The anatomy of a DQG certificate for singlet phosphinocarbene (H₂PCH) with its H1–C–P–H2 dihedral at 55°, (8e, 8o)

The model geometry, chosen for the singlet, is planar Cs, with these bond lengths in Å: C–P 1.63; C–H1 1.10; P–H2 1.43; P–H3 1.40. Angles: H2–P–C 136°, H3–P–C 118°, H1–C–P 116°. Dihedral: H2–P–C–H1 0°. From there the two halves turn rigidly about C–P, until the dihedral H1–C–P–H2 is 55°. H is the Coulomb Hamiltonian of 8 electrons in the 8 natural orbitals of a singlet CASSCF/cc-pVDZ solution, with 8 inner orbitals kept full. This finite model is defined by its integrals in double precision, and its lower bounds say nothing about the continuum.

Orbitals (main atomic weights):
1: σ(P–H); P 3s 36%, H2 1s 22%, P 3p 21%
2: σ(P–H3); P 3p 45%, H3 1s 34%
3: mixed; C 2p 60%, H2 1s 15%
4: π(C–P); P 3p 61%, C 2p 32%
5: π*(C–P); C 2p 55%, P 3p 37%
6: σ*(C–P, P–H2); C 2p 27%, H2 1s 27%, P 3s 26%
7: σ*(P–H3); H3 1s 42%, P 3p 40%
8: σ*(C–P, P–H2); P 3p 31%, H2 1s 17%, non-valence 33%

The determinant Φ with occupations |22220000⟩ lies at −380.1703 hartree. E is H's lowest singlet eigenvalue, in millihartree (mEh) from there, and −E will be called the correlation energy. Which spin and symmetry blocks of the D, Q and G conditions carry the lower bound, and which squares hold its slack?

Energy bounds are rounded outwards (lower ones down, upper ones up). The gaps and percentages that follow come from the printed numbers, except the channels' shares in Φ and Ψ, which are rounded to add up to 100%.

⟨H⟩ is linear in the one- and two-electron density matrices (the moments), so its minimum under conditions that every state obeys is a lower bound, here certified in interval arithmetic. The minimizing moments are called the optimum. With annihilators a, occupations n = a†a and their total N, ⟨B†B⟩ ≥ 0 for any linear combination B of monomials aa (D), a†a† (Q) or a†a (G). The moments are spin-invariant, and obey the sum rules ⟨X(N − 8)⟩ = ⟨XS_z⟩ = 0 for X = 1 or a†a. So the 8 electrons form 10 singlet and 18 triplet pairs, as do the 8 holes. The singlet operators are P(p,q) = (a_p↑a_q↓ + a_q↑a_p↓)/√2, P(p,p) = a_p↑a_p↓ and C(p,q) = (a†_p↑a_q↑ + a†_p↓a_q↓)/√2, and the triplets are represented by R(p,q) = a_p↑a_q↑ and M(p,q) = a†_p↑a_q↓. Each condition thus splits into a singlet and a triplet channel, which are matrices with a row for each operator.

Full CI (1,764 singlet functions) gives a state Ψ with the leading weights |22220000⟩ 0.901, |22202000⟩ 0.040, |22111100⟩ 0.016, |22020200⟩ 0.0086, |20220020⟩ 0.0041, |12211100⟩ 0.0022 and occupations 1.981, 1.975, 1.950, 1.888, 0.113, 0.057, 0.024, 0.012. Ψ proves E ≤ −95.62 and is numerically exact, so a lower bound's gap to that is its own slack. DQG gives E ≥ −111.40 in 1.3 s, a gap of 15.78 mEh, or 17% of the correlation energy.

The multipliers found write H − L = Σ w B†B, with L the bound and w ≥ 0 in mEh, up to the sum rules and the spin average. So in Φ the squares add up to −L = 111.4 mEh. These are the largest, with the leading terms of each normalized B (all such details are uncertified).
block | terms of B that annihilate Φ | its other terms | w | ⟨B†B⟩ in Φ | product
G singlet | 0.42 C(3,6) + 0.37 C(4,5) − 0.26 C(6,7) + … | 0.25 C(3,3) − 0.22 C(2,2) − 0.19 C(1,1) + 0.16 C(4,4) + 0.15 C(5,4) + … | 1038 | 0.035 | 36.3
G singlet | 0.50 C(2,8) + 0.41 C(3,8) − 0.34 C(1,6) + … | −0.07 C(6,1) − 0.06 C(4,4) + 0.05 C(1,1) − 0.05 C(7,1) + 0.05 C(8,2) + … | 460 | 0.017 | 7.82
G triplet | 0.47 M(2,8) − 0.45 M(1,6) − 0.43 M(1,7) + … | −0.05 M(5,4) − 0.04 M(7,2) + 0.04 M(7,1) − 0.04 M(8,2) + 0.04 M(6,1) + … | 615 | 0.011 | 6.77
G singlet | 0.43 C(1,2) − 0.42 C(7,8) − 0.37 C(2,7) + … | −0.20 C(2,2) + 0.10 C(1,1) + 0.09 C(3,3) − 0.06 C(5,4) − 0.05 C(6,3) + … | 737 | 0.0084 | 6.19
That is 51% of the sum.

In Ψ they add up to the gap, and the bound would be exact if every B annihilated Ψ. These are the largest there.
block | terms of B that annihilate Φ | its other terms | w | ⟨B†B⟩ in Ψ | product
G singlet | 0.42 C(3,6) + 0.37 C(4,5) − 0.26 C(6,7) + … | 0.25 C(3,3) − 0.22 C(2,2) − 0.19 C(1,1) + 0.16 C(4,4) + 0.15 C(5,4) + … | 1038 | 0.0014 | 1.45
G singlet | 0.60 C(4,6) − 0.45 C(1,5) + 0.32 C(4,8) + … | −0.07 C(5,1) + 0.05 C(6,4) + 0.04 C(4,4) − 0.04 C(2,2) + 0.03 C(7,4) + … | 230 | 0.0042 | 0.966
G singlet | 0.43 C(1,2) − 0.42 C(7,8) − 0.37 C(2,7) + … | −0.20 C(2,2) + 0.10 C(1,1) + 0.09 C(3,3) − 0.06 C(5,4) − 0.05 C(6,3) + … | 737 | 0.0012 | 0.884
G singlet | 0.61 C(4,5) − 0.34 C(3,6) + 0.27 C(4,7) + … | 0.11 C(4,4) + 0.07 C(5,4) − 0.07 C(3,3) + 0.04 C(6,3) − 0.03 C(1,1) + … | 169 | 0.0040 | 0.676
That is 25% of the sum.

Each channel's share of those two sums, over all its squares before rounding, and the bound without it:
channel | rows | in Φ | in Ψ | E ≥ without it | factor on the gap
D singlet | 36 | 11% | 9% | −115.29 | ×1.25
D triplet | 28 | < 1% | 3% | −111.64 | ×1.02
Q singlet | 36 | 12% | 15% | −115.8 | ×1.28
Q triplet | 28 | < 1% | 4% | −111.92 | ×1.03
G singlet | 64 | 58% | 50% | −323 | ×14.4
G triplet | 64 | 19% | 19% | −118.5 | ×1.45

Without the G singlet, the optimum violates G, for example on orbitals 3 [mixed], 4 [π(C–P)], 5 [π*(C–P)] and 6 [σ*(C–P, P–H2)]. Take B₁ = a†₅↓a₄↓, B₂ = a†₆↓a₃↓ and B₃ = a†₄↑a₅↑.
rounded mean of | Ψ | optimum
B₁†B₁ = n₄↓(1−n₅↓) = n₄↓ − n₄↓n₅↓ | 0.940 | 0.821
B₂†B₂ = n₃↓(1−n₆↓) = n₃↓ − n₃↓n₆↓ | 0.966 | 0.819
B₃†B₃ = (1−n₄↑)n₅↑ = n₅↑ − n₄↑n₅↑ | 0.052 | 0.145
B₁†B₂ = a†₄↓a₅↓a†₆↓a₃↓ = −a†₄↓a†₆↓a₅↓a₃↓ | 0.022 | 0.003
B₁†B₃ = a†₄↓a₅↓a†₄↑a₅↑ = a†₄↑a†₄↓a₅↓a₅↑ | −0.198 | −0.320
B₂†B₃ = a†₃↓a₆↓a†₄↑a₅↑ = −a†₃↓a†₄↑a₆↓a₅↑ | −0.073 | −0.319
For B = B₁ + B₂ + 2B₃, the last column gives ⟨B†B⟩ = 0.821 + 0.819 + 4×0.145 + 2×0.003 − 4×0.320 − 4×0.319 = −0.330, against 1.074 in Ψ.

Without the G triplet, the optimum violates G, for example on orbitals 1 [σ(P–H)], 3 [mixed], 4 [π(C–P)], 5 [π*(C–P)] and 6 [σ*(C–P, P–H2)]. Take B₁ = a†₄↑a₃↓, B₂ = a†₅↑a₆↓ and B₃ = a†₁↑a₄↓.
rounded mean of | Ψ | optimum
B₁†B₁ = n₃↓(1−n₄↑) = n₃↓ − n₃↓n₄↑ | 0.0468 | 0.0468
B₂†B₂ = (1−n₅↑)n₆↓ = n₆↓ − n₅↑n₆↓ | 0.0184 | 0.0112
B₃†B₃ = (1−n₁↑)n₄↓ = n₄↓ − n₁↑n₄↓ | 0.0074 | 0.0006
B₁†B₂ = a†₃↓a₄↑a†₅↑a₆↓ = a†₃↓a†₅↑a₆↓a₄↑ | −0.0122 | −0.0170
B₁†B₃ = a†₃↓a₄↑a†₁↑a₄↓ = −a†₁↑a†₃↓a₄↓a₄↑ | 0.0018 | 0.0028
B₂†B₃ = a†₆↓a₅↑a†₁↑a₄↓ = a†₁↑a†₆↓a₅↑a₄↓ | 0.0001 | 0.0029
For B = B₁ + 2B₂ − 3B₃, the last column gives ⟨B†B⟩ = 0.0468 + 4×0.0112 + 9×0.0006 − 4×0.0170 − 6×0.0028 − 12×0.0029 = −0.0226, against 0.1262 in Ψ.

Without the Q singlet, the optimum violates Q, for example on orbitals 1 [σ(P–H)], 4 [π(C–P)] and 5 [π*(C–P)]. Take B₁ = a†₅↑a†₅↓, B₂ = a†₄↑a†₄↓ and B₃ = a†₁↑a†₁↓.
rounded mean of | Ψ | optimum
B₁†B₁ = (1−n₅↑)(1−n₅↓) = 1 − n₅↑ − n₅↓ + n₅↑n₅↓ | 0.931 | 0.924
B₂†B₂ = (1−n₄↑)(1−n₄↓) = 1 − n₄↑ − n₄↓ + n₄↑n₄↓ | 0.044 | 0.047
B₃†B₃ = (1−n₁↑)(1−n₁↓) = 1 − n₁↑ − n₁↓ + n₁↑n₁↓ | 0.004 | 0.008
B₁†B₂ = a₅↓a₅↑a†₄↑a†₄↓ = a†₄↑a†₄↓a₅↓a₅↑ | −0.198 | −0.210
B₁†B₃ = a₅↓a₅↑a†₁↑a†₁↓ = a†₁↑a†₁↓a₅↓a₅↑ | −0.017 | −0.064
B₂†B₃ = a₄↓a₄↑a†₁↑a†₁↓ = a†₁↑a†₁↓a₄↓a₄↑ | 0.004 | −0.004
For B = B₁ + 3B₂ + 3B₃, the last column gives ⟨B†B⟩ = 0.924 + 9×0.047 + 9×0.008 − 6×0.210 − 6×0.064 − 18×0.004 = −0.297, against 0.145 in Ψ.

Without the D singlet, the optimum violates D, for example on orbitals 4 [π(C–P)], 5 [π*(C–P)] and 8 [σ*(C–P, P–H2)]. Take B₁ = a₄↓a₄↑, B₂ = a₅↓a₅↑ and B₃ = a₈↓a₈↑.
rounded mean of | Ψ | optimum
B₁†B₁ = n₄↑n₄↓ | 0.932 | 0.928
B₂†B₂ = n₅↑n₅↓ | 0.045 | 0.052
B₃†B₃ = n₈↑n₈↓ | 0.002 | 0.004
B₁†B₂ = a†₄↑a†₄↓a₅↓a₅↑ | −0.198 | −0.211
B₁†B₃ = a†₄↑a†₄↓a₈↓a₈↑ | −0.006 | −0.035
B₂†B₃ = a†₅↑a†₅↓a₈↓a₈↑ | 0.002 | −0.006
For B = B₁ + 3B₂ + 3B₃, the last column gives ⟨B†B⟩ = 0.928 + 9×0.052 + 9×0.004 − 6×0.211 − 6×0.035 − 18×0.006 = −0.152, against 0.167 in Ψ.

Without the Q triplet, the optimum violates Q, for example on orbitals 1 [σ(P–H)], 4 [π(C–P)], 5 [π*(C–P)] and 6 [σ*(C–P, P–H2)]. Take B₁ = a†₁↑a†₆↑ and B₂ = a†₄↑a†₅↑.
rounded mean of | Ψ | optimum
B₁†B₁ = (1−n₁↑)(1−n₆↑) = 1 − n₁↑ − n₆↑ + n₁↑n₆↑ | 0.0056 | 0.0049
B₂†B₂ = (1−n₄↑)(1−n₅↑) = 1 − n₄↑ − n₅↑ + n₄↑n₅↑ | 0.0038 | 0.0018
B₁†B₂ = a₆↑a₁↑a†₄↑a†₅↑ = a†₄↑a†₅↑a₆↑a₁↑ | 0.0016 | 0.0039
In the last column the cross term's size exceeds the Cauchy–Schwarz limit √(0.0049×0.0018) = 0.0030. For B = B₁ − B₂, ⟨B†B⟩ = 0.0049 + 0.0018 − 2×0.0039 = −0.0011, against 0.0062 in Ψ.